Two qubits with XX coupling, and two modes with bond coupling

With Pauli matrices X, Y, Z and untruncated oscillators a and b, in units of a's quantum,
H = Z₁ + Z₂ − 0.5X₁X₂ + a†a + 1.5b†b + 0.5X₁X₂(a + a†) + 0.6X₁X₂(b + b†).
Bound the ground energy E from below, by sums of squares and by constraints on the ground state's moments.

Bounds are rounded outwards (lower ones down, upper ones up). Gaps and percentages come from the printed numbers, unless stated otherwise.

H is real and commutes with Z₁Z₂ and the relabelling (2 → 1, 1 → 2). A Ritz state with up to 8 quanta gives E ≤ −2.21193438, which is S ≈ 0.150 below the uncoupled level at −2.062. Dropping the squares A†A with A = 0.5X₁X₂ + a and 1.5A†A with A = 0.4X₁X₂ + b leaves −0.49 + Z₁ + Z₂ − 0.5X₁X₂, so E ≥ −2.5516, a gap of 2.3 S.

Any other squares A†A may be dropped too, if what remains acts on the qubits alone. Letting A combine a, a†, b, b† and qubit operators of the same symmetry gives −2.2185, closing 98% of that gap. No single further pair of terms, a symmetrized Pauli operator times a lowering and a raising operator, gains much.

Pruned and rounded, such a certificate is H = R + Σ Qᵢⱼvᵢ†vⱼ, with Q positive semidefinite and given by its lower triangle:
v = (Z₁ + Z₂, X₁X₂, i(X₁Y₂ + Y₁X₂), a, a†, b, b†),
Q = [0.023; 0.111, 1.078; −0.062, −0.5, 0.246; −0.028, 0.324, −0.092, 0.96; 0.028, 0.176, −0.092, 0, 0.04; −0.029, 0.407, −0.099, −0.04, −0.008, 1.455; 0.029, 0.193, −0.099, 0.008, 0.04, 0, 0.045].
Expanding reproduces H's terms with oscillators, here up to adjoints and relabelling:
X₁X₂a: 0.324 + 0.176 = 0.5
X₁X₂b: 0.407 + 0.193 = 0.6
a†a: 0.96 + 0.04 = 1
b†b: 1.455 + 0.045 = 1.5
Z₁a: −0.028 + 0.028 = 0
Z₁b: −0.029 + 0.029 = 0
iX₁Y₂a: 0.092 − 0.092 = 0
iX₁Y₂b: 0.099 − 0.099 = 0
ab: 0.008 − 0.008 = 0
b†a: −0.04 + 0.04 = 0
What remains is R = −1.701 − 0.252X₁X₂ − 0.248Y₁Y₂ − 0.538Z₁Z₂, whose lowest eigenvalue gives E ≥ −2.243. This short version closes 91% of the first gap.

Allowing every A that is linear in the oscillators is the same as minimizing ⟨H⟩ over moments of degree 2 with all ⟨A†A⟩ ≥ 0, and gives −2.21218. An eigenstate also has ⟨[H, O]⟩ = 0, which that optimum violates. Of the most violated cases, these four gain most, with shares from unrounded bounds:
[H, Z₁a] = −0.5iY₁X₂ − Z₁a + iY₁X₂a − i(Y₁X₂a² + Y₁X₂a†a) − 1.2i(Y₁X₂ab + Y₁X₂b†a) has the mean −0.0014. Imposed alone, it closes under 1% of what is left.
[H, X₁X₂ab] = −0.6a − 0.5b − 2.5X₁X₂ab + 2i(X₁Y₂ab + Y₁X₂ab) has the mean 0.0031. Imposed alone, it closes under 1% of what is left.
[H, Y₁Y₂ab] = 0.6Z₁Z₂a + 0.5Z₁Z₂b − 2i(X₁Y₂ab + Y₁X₂ab) − 2.5Y₁Y₂ab has the mean −0.0031. Imposed alone, it closes under 1% of what is left.
[H, Z₁b] = −0.6iY₁X₂ − 1.5Z₁b + iY₁X₂b − i(Y₁X₂ab + Y₁X₂a†b) − 1.2i(Y₁X₂b² + Y₁X₂b†b) has the mean −0.0014. Imposed alone, it closes under 1% of what is left.
A ground state has ⟨O†[H, O]⟩ ≥ 0 as well, since O cannot lower its energy. The cases that limit the fourth moments are
O = a²: ⟨X₁X₂a†²a + 2a†²a²⟩ ≤ 0.
O = ab: ⟨0.6X₁X₂a†b†a + 0.5X₁X₂a†b†b + 2.5a†b†ab⟩ ≤ 0.
O = b²: ⟨1.2X₁X₂b†²b + 3b†²b²⟩ ≤ 0.

In the table O runs over the products whose commutator fits the degree, and ⟨Oᵢ†[H, Oⱼ]⟩ is a positive matrix. A row keeps the bound from a subset of its constraints if that came out higher.
constraints | moments | lower bound | gap/S | time
degree 2: squares | 50 | −2.21218 | 0.0016 | 10 ms
and [H, O] | 50 | −2.21204 | 7.0e-4 | 20 ms
and O†[H, O] | 50 | −2.21204 | 7.0e-4 | 50 ms
degree 4: squares alone | 221 | −2.21218 | 0.0016 | 0.1 s
and O†[H, O] for O = a², ab, b² | 221 | −2.2119378 | 2.3e-5 | 0.1 s
and [H, O] | 221 | −2.2119355 | 7.5e-6 | 0.2 s
and O†[H, O] | 221 | −2.21193445* | 4.7e-7 | 1 s
*Proved, but the solver was too inaccurate to tell whether these constraints give more.
Squares of degree 4 alone gain nothing, as their quartic terms cannot cancel. The solver's residuals are bounded with the ground state's ‖aᵏψ‖ ≤ 0.5ᵏ and ‖bᵏψ‖ ≤ 0.4ᵏ, which follow from taking those powers for O. Maximizing ⟨H⟩ under the last row's constraints gives E ≤ −2.2119343 with no trial state.

With ⟨H⟩ held below the Ritz bound, the sixth row encloses these moments of the equal mixture of ground states:
moment | first row's optimum (uncertified) | proved
⟨Z₁⟩ | −0.899 | [−0.8990, −0.8989]
⟨X₁X₂⟩ | 0.337 | [0.3369, 0.3370]
⟨X₁X₂a⟩ | −0.157 | [−0.1562, −0.1561]
⟨X₁X₂b⟩ | −0.151 | [−0.1506, −0.1505]
⟨a²⟩ | 0.078 | [0.0780, 0.0781]
⟨a†a⟩ | 0.042 | [0.0421, 0.0422]
⟨b†b⟩ | 0.033 | [0.0326, 0.0327]